Effective mass along ∇z from the ground state's density, in a base-centred orthorhombic lattice with space group C222

In the infinite continuum, H = −∇² + (∇²√ρ)/√ρ has ground state √ρ, where

ρ = 1 + 0.2 C₁ + 0.25 C₂ + 0.6 C₃
C₁ = cos z
C₂ = cos x cos y
C₃ = sin x sin y sin z

The coordinates are the phases of the reciprocal basis vectors, in which ∇² = ∂x² + 0.75∂y² + 1.25∂z². For small k along ∇z the lowest band is φ|k|². Bound φ = m/m*, which is also a mean-field condensate's superfluid fraction at this density.

Bounds are rounded outwards (lower ones down, upper ones up). Percentages come from the printed numbers.

For periodic u, the state √ρ exp(iκ(z + u)) has energy κ²J, where J = ⟨ρ|∇(z + u)|²⟩ is a mean over the cell. The best u is exact to order κ², so φ = min J/1.25. Subdividing the cell proves 0.36 ≤ ρ ≤ 1.64, so φ ≥ 0.36. By Cauchy–Schwarz, any conserved current also gives a lower bound. A uniform one gives φ ≥ 1/⟨1/ρ⟩ ≥ 0.90, and straight streamlines (Leggett) the mean of each line's harmonic mean, φ ≥ 0.92. At fixed z, ρ averages to 1 + 0.2 cos z, so the best u(z) gives the harmonic mean of that, φ ≤ 0.980.

Any u has a residual r = ∇·ρ∇(z + u), and correcting it would lower J by exactly ⟨r (−∇·ρ∇)⁻¹ r⟩. Replacing ρ there by its extremes puts the minimum between J − R/0.36 and J − R/1.64, where R = ⟨r (−∇²)⁻¹ r⟩. These ten waves are needed, with −∇²f = tf:

wave | t | mean square
f₁ = sin z | 1.25 | 1/2
f₂ = sin x sin y cos z | 3 | 1/8
f₃ = sin x sin y | 1.75 | 1/4
f₄ = cos x cos y sin z | 3 | 1/8
f₅ = sin 2z | 5 | 1/2
f₆ = sin x sin y cos 2z | 6.75 | 1/8
f₇ = cos 2y sin 2z | 8 | 1/4
f₈ = sin 2x sin 2y cos z | 8.25 | 1/8
f₉ = cos 2x sin 2z | 9 | 1/4
f₁₀ = cos 2x cos 2y sin 2z | 12 | 1/8

∇z·∇C₁ = −1.25 f₁, ∇z·∇C₂ = 0 and ∇z·∇C₃ = 1.25 f₂. So u = 0 has r = −0.25 f₁ + 0.75 f₂ and R = 0.25²×(1/2)/1.25 + 0.75²×(1/8)/3 ≈ 0.04844, giving 0.892 ≤ φ ≤ 0.977, which gains nothing from below. Next vary u in f₁ and f₂.

−∇·(C₁∇f₁) = (5/4) f₅
−∇·(C₂∇f₁) = (5/4) f₄
−∇·(C₃∇f₁) = −(5/4) f₆
−∇·(C₁∇f₂) = (7/8) f₃ + (17/8) f₆
−∇·(C₂∇f₂) = (19/16) f₈
−∇·(C₃∇f₂) = (5/16) f₅ − (1/2) f₇ − (9/16) f₉ + (3/4) f₁₀

With coefficients c₁ and c₂, J = 1.25 + 0.25 c₁ − 0.1875 c₂ + 0.625 c₁² + 0.375 c₂². Near its minimum, u = −0.2 f₁ + 0.25 f₂ has J ≈ 1.20156 and
r = −0.04375 f₃ + 0.0625 f₄ + 0.003125 f₅ − 0.25625 f₆ + 0.075 f₇ − 0.07421875 f₈ + 0.084375 f₉ − 0.1125 f₁₀.
Then R ≈ 0.00224 (its largest parts being 54% from f₆, 12% from f₃ and 8.8% from f₉), so 0.9562 ≤ φ ≤ 0.9602. The best u has the symmetry of ∇z·∇ρ, and all such waves up to a cutoff give:

symmetrized waves in u | J/1.25 ≤ | φ ≥ | φ ≤ | width/(1 − φ) | time
4 with t ≤ 3 | 0.9609 | 0.9567 | 0.9600 | 8.1% | 0.7 ms
9 with t ≤ 6.75 | 0.9599 | 0.9583 | 0.9596 | 3.2% | 0.5 ms
20 with t ≤ 11 | 0.95947 | 0.95891 | 0.95935 | 1.1% | 0.5 ms
45 with t ≤ 19 | 0.959255 | 0.959212 | 0.959246 | 0.083% | 1 ms
101 with t ≤ 32.25 | 0.9592377 | 0.9592347 | 0.9592371 | 0.0059% | 1 ms
224 with t ≤ 55 | 0.95923640 | 0.95923632 | 0.95923639 | 0.00017% | 3 ms

So 1.04249589 ≤ m*/m ≤ 1.04249598. Second order in ρ − 1 gives 1 − 0.04844/1.25, which is provably too high, by about 4.9% of 1 − φ. Along ∇x, φ lies in [0.9749, 0.9750], so that direction is lighter. Along ∇y, φ lies in [0.9812, 0.9813], so that direction is lighter.

Changing the modulation gives:

ρ | second order | certified φ
1 + 0.1 C₁ + 0.125 C₂ + 0.3 C₃ | 0.9903 | [0.9901, 0.9902]
1 + 0.25 C₂ + 0.6 C₃ | 0.9813 | [0.9805, 0.9806]
1 + 0.2 C₁ + 0.6 C₃ | 0.9613 | [0.9594, 0.9595]
1 + 0.2 C₁ + 0.25 C₂ | 0.9800 | [0.9796, 0.9797]